Free energy of the Ising ferromagnet on the PtS net

The infinite PtS net has sites A, B, C and D in each cell (x,y,z). The bonds are A–B, A–B(−1,0,0), A–D(0,0,−1), A–D(−1,0,−1), B–C, B–C(0,−1,0), C–D, C–D(0,1,0) and their translates, where a bare letter means cell 0. Each site has a spin + or −, and δᵢⱼ is 1 for equal spins and 0 otherwise. The Boltzmann weight has a factor (3/2)^δᵢⱼ for each bond. Up to a shift of the energy's zero, that is H = −ΣJσᵢσⱼ with βJ = 0.203. Z sums these weights on a box of N sites with free boundaries. Bound p = lim (ln Z)/N, which is −βf per site.

Bounds are rounded outwards (lower ones down, upper ones up). Gaps and percentages come from the printed numbers.

The best product state found is uniform. By Gibbs–Bogoliubov, p is at least any state's entropy plus its mean log weight, here ln 2 + ln(3/2), so p ≥ 1.0986.

Order the sites by z, then y, then x, then letter, and write the weight as a product of one factor W per site, which depends on that site and on a few earlier ones, its shield. Summing over the last site turns its W into a number R(shield), and so on backwards, so each site multiplies Z by between min R and max R. Moving a positive factor from some sites in one W to their translates in another leaves p unchanged, and can make R more even. Each site is numbered 0, and its shield 1, 2, … is the first k of its list, but always includes those before the semicolon, with which it interacts.
A: B(−1,0,0), D(0,0,−1), D(−1,0,−1); C(0,−1,0), D(1,0,−1), C(1,−1,0), D(0,1,−1), D(1,1,−1), D(−1,0,0), D(−1,1,−1)
B: A, C(0,−1,0); D(1,0,−1), D(0,0,−1), C(1,−1,0), D(0,1,−1), D(1,1,−1), D(−1,0,0), D(−1,1,−1), D(2,0,−1)
C: B; C(0,−1,0), D(0,1,−1), D(−1,0,0), D(1,1,−1), D(−1,1,−1), C(−1,0,0), C(1,−1,0), D(0,2,−1), D(1,2,−1)
D: C, C(0,−1,0); D(−1,0,0), C(1,−1,0), D(−2,0,0), C(2,−1,0), D(0,−1,0), D(1,−1,0), D(−1,−1,0), D(1,1,−1)
Shield states are listed up to reversing all spins.

With nothing moved, only the sites that interact with site 0 matter.
A: W = (3/2)^(δ₀₁ + δ₀₂ + δ₀₃), so R(+++) = 27/8 + 1 = 35/8, R(++−) = R(+−+) = R(+−−) = 9/4 + 3/2 = 15/4.
B: W = (3/2)^(δ₀₁ + δ₀₂), so R(++) = 9/4 + 1 = 13/4, R(+−) = 2×3/2 = 3.
C: W = (3/2)^δ₀₁, and R = 3/2 + 1 = 5/2 always.
D: W = (3/2)^(δ₀₁ + δ₀₂), so R(++) = 9/4 + 1 = 13/4, R(+−) = 2×3/2 = 3.
Hence 15/4 × 3 × 5/2 × 3 ≤ e^(4p) ≤ 35/8 × 13/4 × 5/2 × 13/4, and 1.108 ≤ p ≤ 1.188.

At k = 2, move factors from 1,2 of D to 0,2 of C.
A: W = (3/2)^(δ₀₁ + δ₀₂ + δ₀₃), so R(+++) = 27/8 + 1 = 35/8, R(++−) = R(+−+) = R(+−−) = 9/4 + 3/2 = 15/4.
B: W = (3/2)^(δ₀₁ + δ₀₂), so R(++) = 9/4 + 1 = 13/4, R(+−) = 2×3/2 = 3.
C: W = (3/2)^δ₀₁ · (11/10)^δ₀₂, so R(++) = 33/20 + 1 = 53/20, R(+−) = 3/2 + 11/10 = 13/5.
D: W = (3/2)^(δ₀₁ + δ₀₂) · (10/11)^δ₁₂, so R(++) = 45/22 + 10/11 = 65/22, R(+−) = 2×3/2 = 3.
Hence 15/4 × 3 × 13/5 × 65/22 ≤ e^(4p) ≤ 35/8 × 13/4 × 53/20 × 3, and 1.114 ≤ p ≤ 1.182.

At k = 4, move factors from 1,2 of A to 0,3 of B; 1,3 of A to 0,4 of B; 2,3 of A to 0,3 of D; 1,2 of B to 0,4 of A; 1,4 of B to 0,2 of A; 1,2 of C to 0,2 of B; 1,2 of D to 0,2 of C and 1,3 of D to 0,4 of C.
A: W = (3/2)^(δ₀₁ + δ₀₂ + δ₀₃) · (13/14)^(δ₁₂ + δ₂₃) · (14/15)^δ₁₃ · (13/12)^δ₀₄ · (38/37)^δ₀₂, so R(++++) = 3.022 + 0.805 = 3.827, R(+++−) = 2.789 + 0.872 = 3.661, R(++−+) = R(+−−−) = 2.32457 + 1.39286 ≈ 3.717, R(++−−) = R(+−−+) = 2.146 + 1.509 = 3.655, R(+−++) = 2.275 + 1.438 = 3.713, R(+−+−) = 2.100 + 1.558 = 3.658.
B: W = (3/2)^(δ₀₁ + δ₀₂) · (14/13)^δ₀₃ · (15/14)^δ₀₄ · (12/13)^δ₁₂ · (37/38)^δ₁₄ · (59/58)^δ₀₂, so R(++++) = 2.3736 + 0.8988 ≈ 3.272, R(+++−) = 3.264, R(++−+) = 3.172, R(++−−) = 3.178, R(+−++) = 3.171, R(+−+−) = 3.250, R(+−−+) = 1.565 + 1.600 = 3.165, R(+−−−) = 3.261.
C: W = (3/2)^δ₀₁ · (58/59)^δ₁₂ · (13/12)^δ₀₂ · (64/63)^δ₀₄, so R(++++) = R(++−+) = 1.623 + 0.983 = 2.606, R(+++−) = R(++−−) = 1.597 + 0.999 = 2.596, R(+−++) = R(+−−+) = 1.524 + 1.083 = 2.607, R(+−+−) = R(+−−−) = 1.500 + 1.101 = 2.601.
D: W = (3/2)^(δ₀₁ + δ₀₂) · (14/13)^δ₀₃ · (12/13)^δ₁₂ · (63/64)^δ₁₃, so R(++++) = R(+++−) = 2.2017 + 0.9087 ≈ 3.110, R(++−+) = R(++−−) = 2.077 + 0.994 = 3.071, R(+−++) = R(+−+−) = 1.590 + 1.477 = 3.067, R(+−−+) = R(+−−−) = 1.500 + 1.615 = 3.115.
Hence, rounding outwards, 3.654 × 3.164 × 2.596 × 3.066 ≤ e^(4p) ≤ 3.827 × 3.273 × 2.608 × 3.116, and 1.130 ≤ p ≤ 1.156.

Next, arbitrary moved factors are optimized for each side separately, the lower one by a local search. The upper bound is then the Markov entropy decomposition, which replaces the entropy per site by that of a site given its shield. Gaps are relative to Δ = p − 1.0986, the gain over uniformly random states, which is 0.0417 at the midpoint of the best bounds.
k | shield states | p ≥ | p ≤ | gap/Δ | time
1 | 9 | 1.108 | 1.188 | 192% | 0.06 s
2 | 10 | 1.119 | 1.179 | 144% | 0.05 s
3 | 16 | 1.119 | 1.164 | 108% | 0.06 s
4 | 32 | 1.134 | 1.147 | 31% | 0.08 s
6 | 128 | 1.1381 | 1.1428 | 11% | 0.1 s
8 | 512 | 1.1390 | 1.1416 | 6.2% | 0.3 s
10 | 2,048 | 1.1397 | 1.1409 | 2.9% | 1 s

The Bethe approximation, 1.1394, lies 0.72% of Δ below the best lower bound. At k = 8, the upper bound is 1.188 with nothing moved, no better with one-site factors, 1.1417 with pairs, no better with triples and 1.1416 with four-site factors, as with all factors.

The local distribution that attains the k = 10 upper bound has, uncertified, ⟨δᵢⱼ⟩ = 0.608, against 0.500 in the product state. With the weight (3/2)^(δᵢⱼ) changed to w^(δᵢⱼ), w = 10/7 gives p ≤ 1.0823 and w = 63/40 gives p ≤ 1.2010. As p is convex in ln w, with slope 2⟨δᵢⱼ⟩, chords to p ≥ 1.1397 prove 0.588 ≤ ⟨δᵢⱼ⟩ ≤ 0.629, averaged over bonds. For the entropy s = p − 2⟨δᵢⱼ⟩ ln(3/2) that means 0.629 ≤ s ≤ 0.665, out of ln 2 = 0.693.